Stability against breakup of charges (−2, −2, +3, +3, −2) of masses (10, 10, 5, 5, 1)

Five point charges move in continuous three-dimensional space, with H = Σ pᵢ²/2mᵢ + Σᵢ<ⱼ qᵢqⱼ/rᵢⱼ and ħ = 1. Particles 1 to 5 have charges −2, −2, +3, +3, −2 and masses 10, 10, 5, 5, 1. E is the bottom of the spectrum, at zero total momentum, with identical particles symmetric in space. Labels such as 13 name groups of particles. Is there a bound state, and by how much?

All bounds are rounded outwards (lower ones down, upper ones up). Percentages come from the printed numbers and, except the first trial function's, are rounded down.

By the HVZ theorem the continuum starts at the lowest breakup into two fragments. A trial energy proves binding only against lower bounds on those. A fragment with no attraction counts as 0, and a pair with attraction −g/r and ν = 1/mᵢ + 1/mⱼ has −g²/(2ν). Triples are bounded below by a verified local energy (Barta) or by their pairs, and quadruples by a splitting into triples. Upper bounds come from Gaussians or from their own breakups. Rounded outwards:
13, 14, 23, 24: g = 6, ν = 0.3, energy −60
35, 45: g = 6, ν = 1.2, energy −15
123, 124: [−80.153, −79.982], at least 33% below its pair 13
134, 234: [−60.082, −60.000], not shown to be below its pair 13
135, 145, 235, 245: [−62.073, −61.929], at least 3.2% below its pair 13
345: [−15.021, −15.000], not shown to be below its pair 35
1234: [−139.360, −120.000]
1235, 1245: [−81.729, −79.982]
1345, 2345: [−82.315, −75.000]

The breakups, up to symmetry, are:
fragments | their charges | energy
135 + 24 | −1, +1 | [−122.073, −121.929]
1234 + 5 | +2, −2 | [−139.360, −120.000]
123 + 45 | −1, +1 | [−95.153, −94.982]
1235 + 4 | −3, +3 | [−81.729, −79.982]
1345 + 2 | +2, −2 | [−82.315, −75.000]
134 + 25 | +4, −4 | [−60.082, −60.000]
345 + 12 | +4, −4 | [−15.021, −15.000]
125 + 34 | −6, +6 | 0
The threshold is in [−139.360, −121.929]. If the lowest breakup has oppositely charged fragments, their 1/r tail binds them. Here every breakup is of that type. So the system is bound whatever a trial function gives.

A first trial function is exp(−Σ aᵢⱼrᵢⱼ²), with a₁₃ = a₁₄ = a₂₃ = a₂₄ = 42, a₃₅ = a₄₅ = 1.7 and the rest zero. Its kinetic energy is (3/2)Σaν ≈ (3/2)(4 × 42 × 0.3 + 2 × 1.7 × 1.2) ≈ 81.7. Each ⟨1/r⟩ is √(8/(πΩ)), where Ω is the pair's resistance in a network of conductances aᵢⱼ: Ω₁₂ = 0.02381, Ω₁₃ = Ω₁₄ = Ω₂₃ = Ω₂₄ = 0.01774, Ω₁₅ = Ω₂₅ = 0.3060, Ω₃₄ = 0.02334, Ω₃₅ = Ω₄₅ = 0.3000. The potential energy is 4 × 10.34 − 24 × 11.98 + 8 × 2.885 + 9 × 10.45 − 12 × 2.913 ≈ −164.0. The total, about −82.3, is 41% short of −139.360.

Sums of such Gaussians, symmetrized and with every aᵢⱼ locally optimized as a random search adds terms, under a growing cap on their widths, give in ball arithmetic the upper bounds U. Margins are relative, and rounded down.
Gaussians | U | margin below −139.360 | below −121.929 (no proof) | seconds
1 | −111.2 | −20.3% | −8.80% | 0.02
4 | −121.8 | −12.7% | −0.106% | 0.1
12 | −124.6 | −10.6% | 2.19% | 0.7
35 | −125.633 | −9.86% | 3.03% | 1.7
100 | −125.843 | −9.70% | 3.21% | 5.3
300 | −125.875 | −9.68% | 3.23% | 32

The system is bound, as argued above. But U doesn't get below −139.360, so no least binding energy is proved. A separate splitting of H into triples gives E ≥ −163.00, so the binding energy is at most 41.1.

In the last trial state (⟨1/r⟩ is rounded so as to raise the energy, and ⟨r⟩ is uncertified):
pairs | qᵢqⱼ | ⟨1/r⟩ | ⟨r⟩ | ⟨r⟩ of the pair alone
12 | +4 | 9.2594 | 0.151 | –
13, 14, 23, 24 | −6 | 14.244 | 0.120 | 0.0750
15, 25 | +4 | 3.3819 | 0.420 | –
34 | +9 | 7.5604 | 0.175 | –
35, 45 | −6 | 3.5015 | 0.419 | 0.300